Casimir bounds for Mn₆Ni₄ as a 10-site fragment of the triangular lattice

Sites 1, 2, 3, 6, 8, 10 are Mn²⁺ (s = 5/2); sites 4, 5, 7, 9 are Ni²⁺ (s = 1). H = Σ J Sᵢ·Sⱼ over 15 bonds (model values, cm⁻¹):
J = 12 on 2–4, 2–5, 4–5, 4–7, 5–9, 6–7, 7–8, 8–9, 9–10
J = 4 on 1–2, 1–4, 2–3, 3–5, 4–8, 5–8
Bound E₀, the lowest of its 3,779,136 energies, by splitting H into solvable pieces.

Bounds are rounded outwards (lower ones down, upper ones up). Gaps, the slack and its shares come from the printed numbers.

If H is a sum of pieces, E₀ is at least the sum of their lowest eigenvalues. S(A) sums the spins on the sites A, so S(A)² = Σ s(s+1) + 2Σ Sᵢ·Sⱼ. Two such spins of sizes a and b, coupled to c (written a ⊗ b → c), have S(A)·S(B) = [c(c+1) − a(a+1) − b(b+1)]/2. Images are under (1 3)(4 5)(6 10)(7 9).

Minimizing each bond, E₀ ≥ −2×4×(5/2)×(5/2 + 1) − 4×4×1×(5/2 + 1) − 6×12×1×(5/2 + 1) − 3×12×1×(1 + 1) = −450. That would need S₂·S(1,3,4,5) = −2×8.75 − 2×3.5 = −24.5, below its minimum −20.

A star is a site with some of its neighbours. A linear program shares the couplings among stars:
  4 S₂·S(1,3,4,5) ≥ −4×(5/2)×(7 + 1) = −80
  4 S₄·S(1,2,5,8) ≥ −4×1×(17/2 + 1) = −38; likewise S₅·S(2,3,4,8)
  12 S₇·S(4,6,8) ≥ −12×1×(6 + 1) = −84; likewise S₉·S(5,8,10)
  2 S₄·S(2,5) ≥ −2×1×(7/2 + 1) = −9; likewise S₅·S(2,4)
  2 S₂·S₄ ≥ −2×1×(5/2 + 1) = −7; likewise S₂·S₅
Pairs in several pieces get their full J: 2×4 + 2×2 = 12 on 2–4, 4–5 (and pairs equivalent by symmetry). So E₀ ≥ −80 − 2×38 − 2×84 − 2×9 − 2×7 = −356. No weights do better: ⟨Sᵢ·Sⱼ⟩ = −6.5 on 1–2, 2–3; −2.5 on 1–4, 3–5, 4–8, 5–8, 6–7, 9–10; −3.5 on 2–4, 2–5, 7–8, 8–9; −1 on 4–5, 4–7, 5–9 obeys all such inequalities at this energy. But it makes S(1,2,4)² = 19.5 + 2×(−6.5 − 2.5 − 3.5) = −5.5, below its minimum 0.

Adding triangles:
  12 S₇·S(4,6,8) ≥ −12×1×(6 + 1) = −84; likewise S₉·S(5,8,10)
  2 S(1,2,4)² ≥ 0; likewise S(2,3,5)²
  4 S(2,4,5)² ≥ 4×(1/2)×(3/2) = 3
  2 S(4,5,8)² ≥ 2×(1/2)×(3/2) = 1.5
Pairs in several pieces get their full J: 8 + 4 = 12 on 2–4, 4–5 (and pairs equivalent by symmetry). Subtract the squares' s(s+1) terms, 16×2 + 14×8.75 = 154.5. So E₀ ≥ −2×84 + 3 + 1.5 − 154.5 = −318. Bicliques such as S(1,5)·S(2,4) gain nothing.

S(A)², S(B)² and S(A)·S(B) commute, so mixed pieces are solvable too, bonded or not:
  2.3 S(1,3)·S(2,4,5) + 0.25 S(1,3)² + 3.75 S(2,4,5)² is least at 5 ⊗ 3/2 → 7/2: 2.3×(−9) + 0.25×30 + 3.75×3.75 = 0.8625
  1.7 S₂·S(1,3,4,5) + 0.35 S(1,3,4,5)² is least at 5/2 ⊗ 6 → 7/2: 1.7×(−17.5) + 0.35×42 = −15.05
  −1.2 S(1,4)·S(3,5) + 0.5 S(1,4)² + 0.5 S(3,5)² is least at 7/2 ⊗ 7/2 → 7: −1.2×12.25 + 0.5×15.75 + 0.5×15.75 = 1.05
  12 S₇·S(4,6,8) + S(4,6,8)² is least at 1 ⊗ 6 → 5: 12×(−7) + 42 = −42 [2 images]
  2.8 S₂·S(4,5) + 2.5 S(4,5)² is least at 5/2 ⊗ 1 → 3/2: 2.8×(−3.5) + 2.5×2 = −4.8
  −2 S₆·S(4,8) + S(4,8)² is least at 5/2 ⊗ 5/2 → 5: −2×6.25 + 8.75 = −3.75 [2 images]
  −1.8 S₁·S₅ ≥ −1.8×(5/2)×1 = −4.5; likewise S₃·S₄
Pairs in several pieces get their full J: 2.3 + 1.7 = 4 on 1–2; 0.7 + 0.5 − 1.2 = 0 on 1–3; 2.3 + 1 + 0.7 = 4 on 1–4; 2.3 + 0.7 − 1.2 − 1.8 = 0 on 1–5; 7.5 + 2.8 + 1.7 = 12 on 2–4; 7.5 + 5 + 0.7 − 1.2 = 12 on 4–5; 2 − 2 = 0 on 4–6, 6–8; 2×2 = 4 on 4–8 (and pairs equivalent by symmetry). Subtract the squares' s(s+1) terms, 11.95×8.75 + 18.2×2 = 140.9625. So E₀ ≥ 0.8625 − 15.05 + 1.05 − 2×42 − 4.8 − 2×3.75 − 2×4.5 − 140.9625 = −259.4.

Any state's mean energy bounds E₀ from above. A collinear state with 2, 7, 9 down frustrates 1–4, 3–5, 4–5, 4–8, 5–8 and gives −6×30 − 2×25 − 2×12 + 4×10 + 12 = −202. In a coupled state Sᵢ acts as gᵢS(A) (projection theorem), with g = 1 at first. Joining A to B adds the energy K times the product S(A)·S(B), where K = Σ J gᵢgⱼ over the bonds between them:
  Align S(1,3) to 5: g = 1/2.
  Align S(8,10) to 5: g = 1/2.
  S₄ with S₅, 1 ⊗ 1 → 1: product (2 − 2 − 2)/2 = −1, K = 12, energy −12; g scales by 1/2 and 1/2.
  S₂ with S(4,5), 5/2 ⊗ 1 → 3/2: product (3.75 − 8.75 − 2)/2 = −3.5, K = 2×12×(1/2) = 12, energy −42; g scales by (8.75 − 3.5)/3.75 = 7/5 and −2/5.
  S(1,3) with S(2,4,5), 5 ⊗ 3/2 → 7/2: product (15.75 − 30 − 3.75)/2 = −9, K = 2×4×(1/2)×(7/5) + 2×4×(−1/5)×(1/2) = 4.8, energy −43.2; g scales by (30 − 9)/15.75 = 4/3 and −1/3.
  S(8,10) with S₉, 5 ⊗ 1 → 4: product (20 − 30 − 2)/2 = −6, K = 2×12×(1/2) = 12, energy −72; g scales by (30 − 6)/20 = 6/5 and −1/5.
  S₆ with S(8,9,10), 5/2 ⊗ 4 → 13/2: product (48.75 − 8.75 − 20)/2 = 10, K = 0, energy 0; g scales by (8.75 + 10)/48.75 = 5/13 and 8/13.
  S(6,8,9,10) with S₇, 13/2 ⊗ 1 → 11/2: product (35.75 − 48.75 − 2)/2 = −7.5, K = 12×(5/13) + 12×(24/65) = 588/65, energy −882/13; g scales by (48.75 − 7.5)/35.75 = 15/13 and −2/13.
  S(1…5) with S(6…10), 7/2 ⊗ 11/2 → 9: product (90 − 15.75 − 35.75)/2 = 19.25, K = 12×(−2/13)×(1/15) + 2×4×(1/15)×(72/169) + 12×(−24/169)×(1/15) = −8/845, energy −154/845.
So E₀ ≤ −12 − 42 − 43.2 − 72 − 882/13 − 154/845 < −237.22, with S = 9.

method | certified E₀ | relative gap to −249.52
15 bonds | ≥ −450.00 | 80%
+ 84 stars | ≥ −356.00 | 43%
+ 6 triangles | ≥ −318.00 | 27%
+ 5 bicliques | ≥ −318.00 | 27%
10 pieces as above | ≥ −259.40 | 4.0%
best mixed pieces found (2 s) | ≥ −259.34 | 3.9%
SDP, ⟨O†O⟩ ≥ 0 for O linear in the spins (25 moments, <0.1 s) | ≥ −338.77 | 36%
SDP, O quadratic (560 moments, 0.4 s) | ≥ −253.01 | 1.4%
collinear | ≤ −202.00 | 19%
coupled | ≤ −237.22 | 4.9%
matrix-product state (80 multiplets kept, S = 9, 2 s) | ≤ −249.52 | 0

Uncertified ⟨Sᵢ·Sⱼ⟩, averaged over images, in the matrix-product state (coupled state in brackets): −6.27 (−6.30) on 1–2, 0.67 (0.90) on 1–4, −2.20 (−1.75) on 2–4, −0.33 (−1.00) on 4–5, −0.72 (−0.19) on 4–7, 1.13 (0.55) on 4–8, −2.99 (−2.94) on 6–7, −2.84 (−2.88) on 7–8. The last split's slack, −249.52 + 259.4 = 9.88, divides among its pieces by how far their means in that state (from unrounded correlations) exceed their minima:
piece | mean | minimum | share with images
−2 S₆·S(4,8) + S(4,8)² | −2.04 | −3.75 | 35%
2.3 S(1,3)·S(2,4,5) + 0.25 S(1,3)² + 3.75 S(2,4,5)² | 2.65 | 0.8625 | 18%
−1.8 S₁·S₅ | −3.65 | −4.5 | 17%
−1.2 S(1,4)·S(3,5) + 0.5 S(1,4)² + 0.5 S(3,5)² | 1.94 | 1.05 | 9%
2.8 S₂·S(4,5) + 2.5 S(4,5)² | −3.96 | −4.8 | 9%
1.7 S₂·S(1,3,4,5) + 0.35 S(1,3,4,5)² | −14.42 | −15.05 | 6%
12 S₇·S(4,6,8) + S(4,6,8)² | −41.70 | −42 | 6%